Sturm sequences for twelve bosons that pair into molecules

Atoms a and molecules b are bosons with a†a + 2b†b = 12, and H = Ub†²b² + δb†b + g(b†a² + h.c.). Enclose the two lowest levels E₀ and E₁ for
  (a) U = 3, δ = −3, g = 1
  (b) U = 1, δ = 1, g = 2
  (c) U = 2, δ = 2, g = 1
  (d) U = 2, δ = −6, g = 3

Bounds are rounded outwards (lower ones down, upper ones up), and square roots are rounded up. Percentages come from the rounded numbers as printed, and are rounded up.

(a) In the states with k molecules, for k = 0 to 6, H is tridiagonal, and the squared element from k to k + 1 is cₖ = g²(k + 1)(12 − 2k)(11 − 2k). The diagonal is d = (0, −3, 0, 9, 24, 45, 72), and c = (132, 180, 168, 120, 60, 12). With √c ≤ (11.5, 13.5, 13, 11, 7.8, 3.5), Gershgorin gives E₀ ≥ −28. Gaussian elimination writes H − E as a sum of squares, weighted by the pivots q₀ = d₀ − E and qₖ₊₁ = dₖ₊₁ − E − cₖ/qₖ. By Sylvester's law of inertia, as many are negative as there are levels below E. They are exact fractions, shown rounded:
E | pivots (rounded) | levels below E
−21.2 | 21.20, 11.97, 6.17, 2.96, 4.63, 53.24, 92.97 | 0
−21.1 | 21.10, 11.84, 5.90, 1.64, −28.18, 68.23, 92.92 | 1
−6.1 | 6.10, −18.54, 15.81, 4.47, 3.27, 32.77, 77.73 | 1
−6 | 6.00, −19.00, 15.47, 4.14, 1.03, −7.00, 79.71 | 2
So −21.2 < E₀ < −21.1 and −6.1 < E₁ < −6. E₁ − E₀ is 15.1 to within 0.7%.

(b) The diagonal is d = (0, 1, 4, 9, 16, 25, 36), and c = (528, 720, 672, 480, 240, 48). With √c ≤ (23, 26.9, 26, 22, 15.5, 7), Gershgorin gives E₀ ≥ −48.9.
E | pivots (rounded) | levels below E
−39.6 | 39.60, 27.27, 17.19, 9.52, 5.16, 18.12, 72.95 | 0
−39.5 | 39.50, 27.13, 16.96, 8.89, 1.49, −96.99, 75.99 | 1
−17.2 | 17.20, −12.50, 78.81, 17.67, 6.04, 2.47, 33.74 | 1
−17.1 | 17.10, −12.78, 77.45, 17.42, 5.55, −1.14, 95.36 | 2
So −39.6 < E₀ < −39.5 and −17.2 < E₁ < −17.1. E₁ − E₀ is 22.4 to within 0.5%.

(c) The diagonal is d = (0, 2, 8, 18, 32, 50, 72), and c = (132, 180, 168, 120, 60, 12). With √c ≤ (11.5, 13.5, 13, 11, 7.8, 3.5), Gershgorin gives E₀ ≥ −23.
E | pivots (rounded) | levels below E
−16 | 16.00, 9.75, 5.54, 3.67, 15.27, 62.07, 87.81 | 0
−15.9 | 15.90, 9.60, 5.15, 1.26, −47.70, 67.16, 87.72 | 1
−1.2 | 1.20, −106.80, 10.89, 3.77, 1.34, 6.42, 71.33 | 1
−1.1 | 1.10, −116.90, 10.64, 3.31, −3.15, 70.14, 72.93 | 2
So −16 < E₀ < −15.9 and −1.2 < E₁ < −1.1. E₁ − E₀ is 14.8 to within 0.7%.

(d) The diagonal is d = (0, −6, −8, −6, 0, 10, 24), and c = (1188, 1620, 1512, 1080, 540, 108). With √c ≤ (34.5, 40.3, 38.9, 32.9, 23.3, 10.4), Gershgorin gives E₀ ≥ −87.2.
E | pivots (rounded) | levels below E
−72 | 72.00, 49.50, 31.27, 17.65, 10.81, 32.07, 92.63 | 0
−71 | 71.00, 48.27, 29.44, 13.64, −8.20, 146.85, 94.26 | 1
−40 | 40.00, 4.30, −344.74, 38.39, 11.86, 4.49, 39.93 | 1
−39 | 39.00, 2.54, −607.18, 35.49, 8.57, −14.02, 70.70 | 2
So −72 < E₀ < −71 and −40 < E₁ < −39. E₁ − E₀ is 32 to within 3.2%.